Is the CCSD density matrix that of any state? H₂GeNH with N–H1 at 1.5 Å, (10e, 9o)

The model geometry is planar Cs, with these bond lengths in Å: Ge–N 1.70; N–H1 1.02; Ge–H2 1.53; Ge–H3 1.55. Angles: H2–Ge–N 117°, H3–Ge–N 130°, H1–N–Ge 114°. Dihedral: H2–Ge–N–H1 180°. From there N–H1 is set to 1.5 Å, the pieces moving rigidly. H is the Coulomb Hamiltonian of 10 electrons in the 9 natural orbitals of a ¹A′ CASSCF/cc-pVDZ solution, with 16 inner orbitals (12 a′, 4 a″) kept full. This finite model is defined by its integrals in double precision, and its lower bounds say nothing about the continuum.

Orbitals (Cs labels; main atomic weights; outer means beyond the valence shells):
1 (a′): σ(Ge–H); Ge 4s 43%, H3 1s 23%, H2 1s 21%
2 (a′): mainly s; N 2s 81%, Ge 4p 11%
3 (a′): σ(Ge–N); N 2p 71%, Ge 4p 15%
4 (a″): π(Ge–N); N 2p 63%, Ge 4p 36%
5 (a′): σ(N–H1); N 2p 53%, H1 1s 42%
6 (a′): σ*(N–H1); H1 1s 53%, N 2p 40%
7 (a″): π*(Ge–N); Ge 4p 57%, N 2p 36%
8 (a′): σ*(Ge–N); N 2p 25%, Ge 4s 25%, Ge 4p 21%, non-valence 16%
9 (a′): partly outer

The determinant Φ with occupations |222220000⟩ lies at −2131.3615 hartree. E is H's lowest singlet eigenvalue, in millihartree (mEh) from there, and −E will be called the correlation energy. Which positivity conditions do the CCSD moments break, and does that take the CCSD energy below E?

Energy bounds are rounded outwards (lower ones down, upper ones up), and the Hartree–Fock, MP2, CCSD and CCSD(T) energies towards E. The bounds' gaps, and the percentages that follow, come from the printed numbers.

⟨H⟩ is linear in the one- and two-electron density matrices (the moments), so its minimum under conditions that every state obeys is a lower bound, here certified in interval arithmetic. The minimizing moments are called the optimum. With annihilators a, occupations n = a†a and their total N, ⟨B†B⟩ ≥ 0 for any linear combination B of monomials aa (D), a†a† (Q) or a†a (G). For aaa (T1) or a†aa (T2), the three-electron terms cancel in ⟨B†B + BB†⟩ ≥ 0. The moments are spin-invariant, and obey the sum rules ⟨X(N − 10)⟩ = ⟨XS_z⟩ = 0 for X = 1 or a†a.

Full CI (2,744 ¹A′ functions) gives a state Ψ with the leading weights |222220000⟩ 0.895, |222202000⟩ 0.031, |222020200⟩ 0.022, |221120110⟩ 0.013, |222111100⟩ 0.0060, |220220020⟩ 0.0057. Ψ proves E ≤ −157.658 and is numerically exact, so a lower bound's gap to that is its own slack. MP2, CCSD (iterated from the CISD amplitudes) and CCSD(T) are floating-point values for the same H, on the restricted Hartree–Fock solution that Φ relaxes to. Its HOMO–LUMO gap is 0.61 hartree. In mEh from Φ, it lies at −0.368, MP2 at −152.939, CCSD at −155.122 and CCSD(T) at −155.951.

The CCSD moments are symmetrized matrix elements between its left (Λ) and right states. They obey the sum rules and give its energy, but since the two states differ, squares need not be positive. Like the optima, they are uncertified. In this selection, n with no arrow counts both spins, and S is an orbital's spin.
rounded mean of | Ψ | CCSD | DQG+T1+T2 | DQG
n₁ | 1.999 | 1.999 | 1.999 | 1.998
n₂ | 1.982 | 1.983 | 1.982 | 1.973
n₃ | 1.960 | 1.963 | 1.959 | 1.955
n₄ | 1.922 | 1.925 | 1.920 | 1.907
n₅ | 1.916 | 1.920 | 1.915 | 1.911
n₆ | 0.084 | 0.081 | 0.086 | 0.094
n₇ | 0.080 | 0.076 | 0.082 | 0.094
n₈ | 0.040 | 0.038 | 0.041 | 0.045
n₉ | 0.016 | 0.016 | 0.017 | 0.024
a†₆↑a†₆↓a₅↓a₅↑ | −0.179 | −0.176 | −0.179 | −0.188
a†₇↑a†₇↓a₄↓a₄↑ | −0.152 | −0.150 | −0.153 | −0.157
a†₈↑a†₈↓a₃↓a₃↑ | −0.081 | −0.080 | −0.082 | −0.083
S₄·S₇ | −0.014 | −0.013 | −0.013 | −0.013
S₃·S₈ | −0.013 | −0.013 | −0.013 | −0.015

An eigenvalue is the least value of a condition's mean square over B with coefficients of norm 1. For the CCSD moments:
condition | eigenvalue | its operator B
D | −0.00030 | 0.68 a₇↓a₆↑ − 0.68 a₇↑a₆↓ − 0.18 a₉↓a₇↑ + 0.18 a₉↑a₇↓ + …
Q | −0.00034 | 0.86 a†₄↑a†₄↓ − 0.47 a†₅↑a†₅↓ + 0.13 a†₇↑a†₇↓ + …
G | −0.00039 | 0.71 a†₄↑a₇↓ + 0.67 a†₅↑a₆↓ + 0.12 a†₂↑a₆↓ − 0.10 a†₆↑a₅↓ − 0.10 a†₅↑a₉↓ + …
T1 | −0.00025 | 0.84 a₇↓a₇↑a₁↑ − 0.46 a₈↓a₈↑a₁↑ − 0.22 a₆↓a₆↑a₁↑ + 0.12 a₄↓a₄↑a₁↑ + …
T2 | −0.00039 | 0.49 n₇↑a₄↑ + 0.33 a†₈↑a₇↑a₃↑ + 0.33 n₇↓a₄↑ + 0.23 n₈↑a₄↑ − 0.21 a†₄↓a₇↓a₇↑ + …

CCSD violates D, for example on orbitals 1 [σ(Ge–H)], 3 [σ(Ge–N)], 4 [π(Ge–N)], 7 [π*(Ge–N)] and 8 [σ*(Ge–N)]. Take B₁ = a₄↑a₁↑, B₂ = a₄↑a₃↑ and B₃ = a₈↑a₇↑.
rounded mean of | Ψ | CCSD
B₁†B₁ = n₁↑n₄↑ | 0.96049 | 0.96222
B₂†B₂ = n₃↑n₄↑ | 0.94412 | 0.94547
B₃†B₃ = n₇↑n₈↑ | 0.00305 | 0.00164
B₁†B₂ = n₄↑a†₁↑a₃↑ | −0.00039 | −0.00044
B₁†B₃ = a†₁↑a†₄↑a₈↑a₇↑ | −0.00851 | −0.00803
B₂†B₃ = a†₃↑a†₄↑a₈↑a₇↑ | 0.04205 | 0.03959
For B = B₁ − 3B₂ + 71B₃, the last column gives ⟨B†B⟩ = 0.96222 + 9×0.94547 + 5041×0.00164 + 6×0.00044 − 142×0.00803 − 426×0.03959 = −0.26427, against 5.71324 in Ψ.

CCSD violates Q, for example on orbitals 3 [σ(Ge–N)], 4 [π(Ge–N)], 7 [π*(Ge–N)] and 8 [σ*(Ge–N)]. Take B₁ = a†₇↑a†₈↓, B₂ = a†₇↓a†₈↑ and B₃ = a†₃↑a†₄↓.
rounded mean of | Ψ | CCSD
B₁†B₁ = (1−n₇↑)(1−n₈↓) = 1 − n₇↑ − n₈↓ + n₇↑n₈↓ | 0.94713 | 0.94871
B₂†B₂ = (1−n₇↓)(1−n₈↑) = 1 − n₇↓ − n₈↑ + n₇↓n₈↑ | 0.94713 | 0.94871
B₃†B₃ = (1−n₃↑)(1−n₄↓) = 1 − n₃↑ − n₄↓ + n₃↑n₄↓ | 0.00680 | 0.00554
B₁†B₂ = a₈↓a₇↑a†₇↓a†₈↑ = a†₇↓a†₈↑a₈↓a₇↑ | −0.00395 | −0.00409
B₁†B₃ = a₈↓a₇↑a†₃↑a†₄↓ = a†₃↑a†₄↓a₈↓a₇↑ | −0.02793 | −0.02841
B₂†B₃ = a₈↑a₇↓a†₃↑a†₄↓ = a†₃↑a†₄↓a₈↑a₇↓ | 0.06997 | 0.06800
For B = B₁ − 2B₂ + 27B₃, the last column gives ⟨B†B⟩ = 0.94871 + 4×0.94871 + 729×0.00554 + 4×0.00409 − 54×0.02841 − 108×0.06800 = −0.07957, against 0.64367 in Ψ.

CCSD violates G, for example on orbitals 4 [π(Ge–N)], 5 [σ(N–H1)], 6 [σ*(N–H1)], 7 [π*(Ge–N)] and 9 [partly outer]. Take B₁ = a†₉↑a₄↓, B₂ = a†₆↑a₄↓ and B₃ = a†₅↑a₇↓.
rounded mean of | Ψ | CCSD
B₁†B₁ = n₄↓(1−n₉↑) = n₄↓ − n₄↓n₉↑ | 0.95500 | 0.95654
B₂†B₂ = n₄↓(1−n₆↑) = n₄↓ − n₄↓n₆↑ | 0.92330 | 0.92467
B₃†B₃ = (1−n₅↑)n₇↓ = n₇↓ − n₅↑n₇↓ | 0.00452 | 0.00230
B₁†B₂ = −n₄↓a†₆↑a₉↑ | −0.00029 | −0.00037
B₁†B₃ = a†₄↓a₉↑a†₅↑a₇↓ = −a†₄↓a†₅↑a₉↑a₇↓ | 0.01643 | 0.01574
B₂†B₃ = a†₄↓a₆↑a†₅↑a₇↓ = a†₄↓a†₅↑a₇↓a₆↑ | −0.04717 | −0.04504
For B = B₁ − 2B₂ − 42B₃, the last column gives ⟨B†B⟩ = 0.95654 + 4×0.92467 + 1764×0.00230 + 4×0.00037 − 84×0.01574 − 168×0.04504 = −0.17498, against 3.31796 in Ψ.

CCSD violates T1, for example on orbitals 1 [σ(Ge–H)], 3 [σ(Ge–N)], 4 [π(Ge–N)], 7 [π*(Ge–N)] and 8 [σ*(Ge–N)]. Take B₁ = a₄↑a₃↑a₁↑ and B₂ = a₈↑a₇↑a₁↑ (braces are anticommutators).
rounded mean of | Ψ | CCSD
{B₁†, B₁} = n₁↑n₃↑n₄↑ + (1−n₁↑)(1−n₃↑)(1−n₄↑) = 1 − n₁↑ − n₃↑ − n₄↑ + n₁↑n₃↑ + n₁↑n₄↑ + n₃↑n₄↑ | 0.94371 | 0.94509
{B₂†, B₂} = n₁↑n₇↑n₈↑ + (1−n₁↑)(1−n₇↑)(1−n₈↑) | 0.00298 | 0.00159
{B₁†, B₂} = [n₁↑ + (1−n₁↑)]a†₃↑a†₄↑a₈↑a₇↑ = a†₃↑a†₄↑a₈↑a₇↑ | 0.04205 | 0.03959
In the last column the cross term's size exceeds the Cauchy–Schwarz limit √(0.94509×0.00159) = 0.03876. For B = B₁ − 22B₂, ⟨B†B + BB†⟩ = 0.94509 + 484×0.00159 − 44×0.03959 = −0.02731, against 0.53583 in Ψ.

CCSD violates T2, for example on orbitals 1 [σ(Ge–H)], 4 [π(Ge–N)], 5 [σ(N–H1)], 6 [σ*(N–H1)], 7 [π*(Ge–N)] and 9 [partly outer]. Take B₁ = a†₉↓a₄↑a₁↑, B₂ = a†₆↓a₄↑a₁↑ and B₃ = a†₅↓a₇↑a₁↑.
rounded mean of | Ψ | CCSD
{B₁†, B₁} = n₁↑n₄↑(1−n₉↓) + (1−n₁↑)(1−n₄↑)n₉↓ = n₉↓ + n₁↑n₄↑ − n₁↑n₉↓ − n₄↑n₉↓ | 0.95462 | 0.95620
{B₂†, B₂} = n₁↑n₄↑(1−n₆↓) + (1−n₁↑)(1−n₄↑)n₆↓ | 0.92291 | 0.92430
{B₃†, B₃} = n₁↑(1−n₅↓)n₇↑ + (1−n₁↑)n₅↓(1−n₇↑) | 0.00461 | 0.00241
{B₁†, B₂} = −[n₁↑n₄↑ − (1−n₁↑)(1−n₄↑)]a†₆↓a₉↓ = (1 − n₁↑ − n₄↑)a†₆↓a₉↓ | −0.00028 | −0.00036
{B₁†, B₃} = −[n₁↑ + (1−n₁↑)]a†₄↑a†₅↓a₉↓a₇↑ = −a†₄↑a†₅↓a₉↓a₇↑ | 0.01643 | 0.01574
{B₂†, B₃} = [n₁↑ + (1−n₁↑)]a†₄↑a†₅↓a₇↑a₆↓ = a†₄↑a†₅↓a₇↑a₆↓ | −0.04717 | −0.04504
For B = B₁ − 3B₂ − 57B₃, the last column gives ⟨B†B + BB†⟩ = 0.95620 + 9×0.92430 + 3249×0.00241 + 6×0.00036 − 114×0.01574 − 342×0.04504 = −0.09089, against 6.23522 in Ψ.

The lower bounds L are:
conditions | L | gap over −E | seconds
DQ | −1123.088 | 612% | 0.8
DQG | −176.323 | 12% | 1.4
DQG+T1 | −165.960 | 5.3% | 2.7
DQG+T1+T2 | −158.682 | 0.65% | 25
Each comes with an identity ⟨H⟩ − L = a sum of squares, which holds for any moments that obey the sum rules. Split by condition, the certificates found give, in mEh:
certificate | moments | D | Q | G | T1 | T2 | rounding | ⟨H⟩ − L
DQ | Ψ | 323.211 | 642.218 | – | – | – | 0.001 | 965.430
DQ | CCSD | 324.680 | 643.287 | – | – | – | −0.001 | 967.966
DQG | Ψ | 1.266 | 3.236 | 14.162 | – | – | 0.001 | 18.665
DQG | CCSD | 1.174 | 3.289 | 16.738 | – | – | 0.000 | 21.201
DQG+T1 | Ψ | 0.148 | 0.537 | 3.281 | 4.335 | – | 0.001 | 8.302
DQG+T1 | CCSD | 0.123 | 0.361 | 6.543 | 3.811 | – | 0.000 | 10.838
DQG+T1+T2 | Ψ | 0.000 | 0.014 | 0.216 | 0.005 | 0.788 | 0.001 | 1.024
DQG+T1+T2 | CCSD | 0.000 | 0.006 | 1.111 | 0.005 | 2.438 | 0.000 | 3.560

CCSD is at least 2.536 mEh above E (about 1.6% of −E), although no state has its moments. CCSD(T) is at least 1.707 mEh above E (about 1.1% of −E). MP2 is at least 4.719 mEh above E (about 3.0% of −E).